Weighted clusters for the spin-1/2 XXZ model in a field on a bond-depleted square lattice, J = (1, 1), Δ = 3, h = 3

Spins 1/2 sit on an infinite square lattice with 1/4 of its bonds removed. Its 2D cell has eight sites (A1 to A4, B1 to B4), and A3(1,0) is A3 shifted by (1,0) cells. Each cell's twelve bonds form two symmetry classes:
class 1, J₁ = 1: A1–B1, A1–B4, A2–B2, A2–B3, A3–B2, A3–B3, A4–B1, A4–B4 (making squares)
class 2, J₂ = 1: A1–A2, A1–A3(1,0), A2–A4(0,1), A3–A4(−1,1) (making squares)
H = Σ J (SˣᵢSˣⱼ + SʸᵢSʸⱼ + Δ SᶻᵢSᶻⱼ) − h Σ Sᶻᵢ counts each bond once, with Δ = 3, h = 3 and ħ = 1. Bound the ground-state energy per site, e.

Bounds are rounded outwards (lower ones down, upper ones up). Gaps and percentages come from the printed numbers.

Let t₁, t₂ be the means of ⟨SˣSˣ + SʸSʸ⟩ over each class, z₁, z₂ those of ⟨SᶻSᶻ⟩ over each class and m(A), m(B) those of ⟨Sᶻ⟩ over each letter's sites. Then e = t₁ + 0.5 t₂ + 3z₁ + 1.5 z₂ − 1.5 m(A) − 1.5 m(B). Let each bond take the field 0.75 |J| from an A site and 1.5 |J| from a B site. One bond splits by its total Sᶻ, with levels −1.375, −0.125, −0.375, 1.875 in class 1; −1.25, −0.25, 0, 1.5 in class 2. Term by term, e ≥ −1.375 − (1/2) × 1.25 = −2.0000.

Any state bounds e from above. These repeat a unit along the given cell vectors, perhaps with commuting or disjoint gates on top, so that interval arithmetic can evaluate them on the infinite lattice.
optimized unit | repeated by | e ≤
eight unentangled spins | (1,0) (0,1) | −1.1368
eight spins with 12 commuting gates exp(−iθSᶻSᶻ), one a bond, in local axes | (1,0) (0,1) | −1.1905
one 16-site cluster | (1,1) (1,−1) | −1.1952
one 16-site cluster joined by two 4-site gates | (1,1) (1,−1) | −1.2054

For Anderson's cluster bound, spread one cell's total couplings, 8 for t₁, 4 for t₂, 24 for z₁, 12 for z₂, −12 for m(A) and −12 for m(B), over the matching terms in a cluster, to make an operator W. Averaged over its symmetry copies, ⟨W⟩ = 8e in the ground state, so e ≥ λ/8 for its lowest eigenvalue λ. The weights can be tuned, and other terms added with weights that cancel over equivalent places, since neither changes that average. These are six of 50 clusters tried with tuned weights, each the best trade-off of bound and simplicity in its size range, except V, picked as a weaker contrast:
I, A1 with its four neighbours: A1, A2, A3(1,0), B1, B4
II, A1 with its four neighbours and two further sites: A1, A2, A3(1,0), A4(0,1), B1, B4, A4
III, a class-1 square with its four neighbours: A1, B1, A4, B4, A2, A2(0,−1), A3(1,0), A3(1,−1)
IV, a class-2 square with its eight neighbours: A1, A2, A4(0,1), A3(1,0), B1, B2, B3, B4, B1(0,1), B2(1,0), B3(1,0), B4(0,1)
V, a dodecagon: A1, A2, B3, A3, A1(−1,0), B1(−1,0), A4(−1,0), A3(0,−1), B2(0,−1), A2(0,−1), A4, B4
VI, a class-2 bond with its six neighbours and six further sites: A1, A2, A3(1,0), A4(0,1), B1, B2, B3, B4, A3, A4, B1(0,1), B2(1,0), B3(1,0), B4(0,1)

The table has certified lower bounds on e, with the number of free weights in brackets. The gap is from a row's best bound to the best trial state's energy, relative to that energy's magnitude, 1.2054.
cluster | sites | bonds by class | equal weights | tuned weights | added pair terms | added three-site terms | gap | seconds
I | 5 | 2+2 | −2.2092 | −1.2981 (1) | none free | none free | 7.7% | 0.2
II | 7 | 4+4 | −1.7983 | −1.2695 (7) | −1.2597 (9) | −1.2520 (20) | 3.9% | 0.8
III | 8 | 4+4 | −2.1796 | −1.2594 (1) | none free | none free | 4.5% | 1
IV | 12 | 8+4 | −1.2499 | none free | none free | none free | 3.7% | 0.7
V | 12 | 8+4 | −1.4164 | none free | none free | none free | 18% | 0.7
VI | 14 | 12+4 | −1.3318 | −1.2390 (19) | −1.2378 (65) | not run | 2.7% | 29
On VI, tuned weights close 73% of the gap from −1.3318 and added pair terms 0.95%. The 7 sites of II beat the 12 of V by 0.1644.

Number the sites of IV from 1 to 12. Equal weights put 1 for t₁ on 1–5, 1–8, 2–6, 2–7, 3–9, 3–12, 4–10, 4–11; 1 for t₂ on 1–2, 1–4, 2–3, 3–4; 3 for z₁ on 1–5, 1–8, 2–6, 2–7, 3–9, 3–12, 4–10, 4–11; 3 for z₂ on 1–2, 1–4, 2–3, 3–4; −3 for m(A) on 1, 2, 3, 4; −1.5 for m(B) on 5, 6, 7, 8, 9, 10, 11, 12. For total Sᶻ = 1, 2, 3, 4, 5, W's lowest levels are −9.7324, −9.9683, −9.9987, −9.8777, −7.1213, and no other sector goes below the least of them. Interval Cholesky factorization proves W ≥ −9.9988, so e ≥ −1.2499.

The best lower bound is the table's entry for VI with added pair terms, whose certificate isn't printed. So −1.2378 ≤ e ≤ −1.2054, which is 0.0686 to 0.1010 below the unentangled state's −1.1368. Diagonalizing 16 sites with periods (1,1) (1,−1) gives an uncertified −1.2275.
uncertified mean | optimum of cluster VI | best trial state | difference × coefficient in e
t₁ | −0.1190 | −0.1148 | 0.0042
t₂ | −0.1944 | −0.0817 | 0.0564
z₁ | −0.0391 | −0.1179 | −0.2364
z₂ | −0.1871 | −0.2142 | −0.0407
m(A) | 0.0104 | −0.0142 | 0.0369
m(B) | 0.4053 | 0.2642 | 0.2117
The last column adds up to 0.0321, which differs from cluster VI's gap of 0.0324 owing to rounding.

Reusing cluster IV, without added terms, at other values of h gives these bounds, beside some of its uncertified means:
h | e ≥ | m(A) | m(B)
0 | −1.1937 | 0.00 | 0.00
1 | −1.1943 | 0.01 | −0.003
2 | −1.1963 | 0.01 | −0.01
4 | −1.4918 | 0.03 | 0.48
5 | −1.7516 | 0.05 | 0.48
7 | −2.4031 | 0.27 | 0.49
Used as a trial state at another h, the original ground state has energy e + (−0.5 m(A) − 0.5 m(B))(h − 3), which can't be below that row's bound. Since e ≤ −1.2054, h = 5 gives 0.5 m(A) + 0.5 m(B) ≤ (−1.7516 + 1.2054)/(−2) ≤ 0.274 and h = 2 gives 0.5 m(A) + 0.5 m(B) ≥ (−1.1963 + 1.2054)/1 ≥ 0.009.